Random isotopes in a harmonic kagome lattice: the zero-point energy

Atoms of mass 1 on the infinite kagome lattice (corner-sharing triangles) have one displacement x each. A site has 4 neighbours. A bond costs ½K(x_i − x_j)², with K = 1. Independently, with probability 2/3, each atom has its mass multiplied by 9.
Bound the quantum ground-state energy per atom, e, with ħ = 1.

Bounds and ranges, including those in percent, are rounded outwards (lower ends down, upper ends up). Gaps and other percentages come from the printed bounds.

Let ξ = 1 or 1/9 be the factor on an atom's inverse mass, so that ξ_k = ⟨ξᵏ⟩ = 11/27, 83/243, 731/2187, 6563/19683, 59051/177147. With D the force-constant matrix in mass-weighted coordinates, e = ½ tr √D per atom. This is 0.95346 to 0.95349 if every ξ = 1, and 0.31782 to 0.31783 if every ξ = 1/9. It is jointly concave in the ξ's and, as a trace norm, jointly convex in their square roots. By Jensen's inequality, the uniform crystal with ξ = 11/27 gives e ≤ 0.6086, and that with ξ = 25/81 = ⟨√ξ⟩² gives e ≥ 0.5297. The latter is also the energy of two pure domains, up to rounding.

At most μ₀ = 1 mode per atom can have ω > 0. The moments μ_k = tr Dᵏ per atom are sums over closed walks on the atoms. Staying has the weight 4/m, and stepping along a bond −K/m. Using one atom j times brings a factor ξ_j:
μ₁ = 4ξ₁ = 44/27
μ₂ = 16ξ₂ + 4ξ₁² = 4468/729
μ₃ = 64ξ₃ + 48ξ₁ξ₂ − 4ξ₁³ = 547204/19683
μ₄ = 256ξ₄ + 256ξ₁ξ₃ + 132ξ₂² − 40ξ₁²ξ₂ ≈ 133.3523
μ₅ = 1024ξ₅ + 1280ξ₁ξ₄ + 1360ξ₂ξ₃ − 80ξ₁²ξ₃ − 100ξ₁ξ₂² − 40ξ₁³ξ₂ ≈ 660.3769

Now 2e sums ω over the modes, and μ_k sums ω²ᵏ. By Hölder's inequality, e ≤ ½√(μ₀μ₁) ≤ 0.6383 and e ≥ ½√(μ₁³/μ₂) ≥ 0.4201. Polynomials that are nonnegative for ω ≥ 0 and have no odd power beyond ω, summed over the modes, do better:
(ω − 1)²(ω − 2)²(ω² + 6ω + 11) = ω⁶ − 12ω⁴ + 75ω² − 108ω + 44 ≥ 0, so 216e ≤ 44μ₀ + 75μ₁ − 12μ₂ + μ₃, or e ≤ 0.5578.
ω(ω − 1.5)²(ω − 2)²(244ω³ + 1708ω² + 4309ω + 4116) = 244ω⁸ − 3194ω⁶ + 16155.25ω⁴ − 47655ω² + 37044ω ≥ 0, so 74088e ≥ 47655μ₁ − 16155.25μ₂ + 3194μ₃ − 244μ₄, or e ≥ 0.4711.

Such polynomials with n double roots need the moments up to μ_2n, and the best roots are Gauss nodes. The moments are exact, from an expansion in the fluctuations of ξ with the listed number of terms.
n | μ_2n/μ_(2n−1) | terms | e ≥ | e ≤ | gap/upper bound | seconds from n − 1 to n
2 | 4.80 | 86 | 0.484 | 0.549 | 12% | 0.003
3 | 5.07 | 463 | 0.5176 | 0.5399 | 4.1% | 0.004
4 | 5.24 | 2323 | 0.5244 | 0.5375 | 2.4% | 0.009
5 | 5.36 | 11363 | 0.5270 | 0.5356 | 1.6% | 0.04
6 | 5.45 | 54486 | 0.5298 | 0.5349 | 0.95% | 0.2
8 | 5.56 | 1178563 | 0.53200 | 0.53439 | 0.45% | 5
In all, 0.53200 ≤ e ≤ 0.53439.

The random mixture lies 0.4% to 0.9% above two pure domains, so zero-point motion strictly favours demixing. At other probabilities, with n = 7 or the domains for the lower bound:
probability | μ₁ | μ₂ | e ≥ | e ≤ | excess over domains
0.1 | 164/45 | 17.740 | 0.89074 | 0.89217 | 0.09% to 0.26%
0.25 | 28/9 | 1172/81 | 0.79665 | 0.79889 | 0.2% to 0.6%
0.5 | 20/9 | 28/3 | 0.6379 | 0.6411 | 0.3% to 0.9%
0.75 | 4/3 | 124/27 | 0.4777 | 0.4810 | 0.2% to 0.9%
0.9 | 0.8 | 436/225 | 0.38138 (domains) | 0.38359 | at most 0.58%